Ground-state bootstrap of an anharmonic well in a magnetic field

A spinless particle of unit mass and charge moves in ℝ², with ħ = 1, in a uniform field B = 2 across the plane. H = ½(p − A)² + V, with A = ½B(−y, x) and
  V = 0.5(x² + y²) + 0.5(x²y − y³/3) + 0.25(x² + y²)².
Bound the ground energy E₀ on both sides.

Bounds, including those on V and trial energies, are rounded outwards (lower ones down, upper ones up). Widths, growth factors and percentages come from the printed numbers, and keep two significant digits.

Expanded,
  H = 0.5p_x² + 0.5p_y² − xp_y + yp_x + 0.25x⁴ + 0.5x²y² + 0.25y⁴ + 0.5x²y − (1/6)y³ + x² + y².
Means are averaged over the symmetry x → −x with complex conjugation. The equations of motion are
  i[H, x] = p_x + y
  i[H, y] = p_y − x
  i[H, p_x] = p_y − x³ − xy² − xy − 2x
  i[H, p_y] = −p_x − x²y − y³ − 0.5x² + 0.5y² − 2y
and stationarity gives
  O = x: ⟨p_x⟩ + ⟨y⟩ = 0
  O = p_y: −⟨p_x⟩ − ⟨x²y⟩ − ⟨y³⟩ − 0.5⟨x²⟩ + 0.5⟨y²⟩ − 2⟨y⟩ = 0
  O = xy: ⟨xp_y⟩ + ⟨yp_x⟩ − ⟨x²⟩ + ⟨y²⟩ = 0
  O = xp_x: ⟨p_x²⟩ + ⟨xp_y⟩ + ⟨yp_x⟩ − ⟨x⁴⟩ − ⟨x²y²⟩ − ⟨x²y⟩ − 2⟨x²⟩ = 0
  O = yp_y: ⟨p_y²⟩ − ⟨xp_y⟩ − ⟨yp_x⟩ − ⟨x²y²⟩ − ⟨y⁴⟩ − 0.5⟨x²y⟩ + 0.5⟨y³⟩ − 2⟨y²⟩ = 0
No operator lowers the ground energy, so ⟨O†[H, O]⟩ ≥ 0:
  O = x − iy: −⟨xp_y⟩ + ⟨yp_x⟩ + ⟨x²⟩ + ⟨y²⟩ + 1 ≥ 0
  O = p_x + ip_y: −⟨p_x²⟩ − ⟨p_y²⟩ + ⟨x³p_y⟩ − ⟨x²yp_x⟩ + ⟨xy²p_y⟩ − ⟨y³p_x⟩ − 0.5⟨x²p_x⟩ + ⟨xyp_y⟩ + 0.5⟨y²p_x⟩ + 2⟨xp_y⟩ − 2⟨yp_x⟩ + 2⟨x²⟩ + 2⟨y²⟩ + 2 ≥ 0
  O = p_x − ip_y: ⟨p_x²⟩ + ⟨p_y²⟩ − ⟨x³p_y⟩ + ⟨x²yp_x⟩ − ⟨xy²p_y⟩ + ⟨y³p_x⟩ + 0.5⟨x²p_x⟩ − ⟨xyp_y⟩ − 0.5⟨y²p_x⟩ − 2⟨xp_y⟩ + 2⟨yp_x⟩ + 2⟨x²⟩ + 2⟨y²⟩ + 2 ≥ 0
  O = p_x − ix: −⟨p_x²⟩ + ⟨xp_y⟩ − ⟨yp_x⟩ − ⟨x⁴⟩ − ⟨x²y²⟩ − ⟨x²y⟩ − 0.5⟨x²⟩ + 0.5⟨y²⟩ + 0.5⟨y⟩ + 1.5 ≥ 0
  O = p_y − iy: −⟨p_y²⟩ + ⟨xp_y⟩ − ⟨yp_x⟩ − ⟨x²y²⟩ − ⟨y⁴⟩ − 0.5⟨x²y⟩ + 0.5⟨y³⟩ + 0.5⟨x²⟩ − 0.5⟨y²⟩ − 0.5⟨y⟩ + 1.5 ≥ 0
Products of x and p are Weyl-ordered.

The lowest Landau level and V ≥ −0.001, which a sum of squares proves, give E₀ ≥ 0.999. With mixed moments, H equals 1.51 + v†Gv, where the positive pivots of G's Gaussian elimination show that it is a sum of squares:
  v = (ip_y, p_x, y², ixy, x², y, ix, 1), G = [0.5, 0.3102, −0.0517, 0, 0.0517, 0.8055, −0.5, 0; 0.3102, 0.5, 0, −0.1033, 0, 0.5, −0.8055, 0; −0.0517, 0, 0.25, −0.01076, 0.2285, −1/12, 0, −0.1496; 0, −0.1033, −0.01076, 0.043, 0.01076, −0.00009, 0.1667, 0; 0.0517, 0, 0.2285, 0.01076, 0.25, 0.0833, 0, −0.1496; 0.8055, 0.5, −1/12, −0.00009, 0.0833, 1.2992, −0.806, −0.00005; −0.5, −0.8055, 0, 0.1667, 0, −0.806, 1.2992, 0; 0, 0, −0.1496, 0, −0.1496, −0.00005, 0, 0.101], pivots ≈ 0.50, 0.31, 0.24, 0.0083, 0.0082, 0.0015, 0.0015, 0.0075
So E₀ ≥ 1.51.

By themselves, squares O†O with O above weight 2 add nothing, since their leading terms can't cancel. They count in the rows that impose both ⟨O†O⟩ ≥ 0 and ⟨O†[H, O]⟩ ≥ 0. The weights are 1 for x and y and 2 for each momentum. The table has the least and greatest ⟨H⟩ that the constraints allow, for all O up to a weight, from exactly checked semidefinite duals. The width between them is relative to E₀ − min V ≈ 1.60.

constraints | free moments | lower | upper | width | seconds
squares only | 16 | 1.519 | none | — | 0.01
both, weight 2 | 12 | 1.519 | 1.80 | 0.18 | 0.04
both, weight 3 | 26 | 1.60252 | 1.6080 | 0.0034 | 0.1
both, weight 4 | 42 | 1.6030298 | 1.6030399 | 6.3×10⁻⁶ | 0.5
both, weight 5 | 69 | 1.60303095 | 1.60303096 | 6.3×10⁻⁹ | 3

A trial state with 46 oscillator states a mode gives E₀ ≤ 1.60303096. With constraints left out at weight 3, each bound's distance from the opposite end of the best interval, [1.60303095, 1.60303096], grows by the factor in brackets:

restriction | lower | upper
momenta appear in no product | 1.5977 (×10) | 1.77 (×34)
no O above weight 2 mixes variables | 1.5987 (×8.5) | 1.622 (×3.8)
⟨O†[H, O]⟩ ≥ 0 only to weight 2, stationarity kept | 1.519 (×160) | 1.80 (×40)
⟨O†O⟩ only to weight 2 | 1.519 (×160) | 1.80 (×40)

With ⟨H⟩ at most the trial state's energy, the constraints bound other means, beside uncertified values.

mean of | certified at weight 3 | an optimum with squares only
L = xp_y − yp_x | [0.0025, 0.0049] | 0.0042
x² + y² | [0.5729, 0.5753] | 0.62
y | [−0.0013, 0.0015] | 0 within 10⁻⁴
x² − y² | [−0.0014, 0.0017] | 0 within 10⁻⁴
(x² + y²)² | [0.6340, 0.6423] | 0.39

The trial states (x + iy)ᵐ exp(−(x² + y²)/4v) have energies
  m = 0: 0.25/v + 2v + 2v² ≤ 1.610 at v = 0.28
  m = 1: 0.5/v − 1 + 4v + 6v² ≤ 2.369 at v = 0.26
At B = 0, weight 3 and a trial state put the ground energy in [1.2936, 1.2949], so the diamagnetic shift is in [0.30813, 0.30944]. Keeping the zero-field state adds B²⟨x² + y²⟩/8 ≈ 0.3361, which is 8.6% above the shift's upper bound. In other fields, at weight 3:

B | E₀ | ⟨xp_y − yp_x⟩
1 | [1.3758, 1.3850] | [−0.0005, 0.0062]
3 | [1.9320, 1.9349] | [0.0031, 0.0076]
4 | [2.3253, 2.3268] | [0.0038, 0.0077]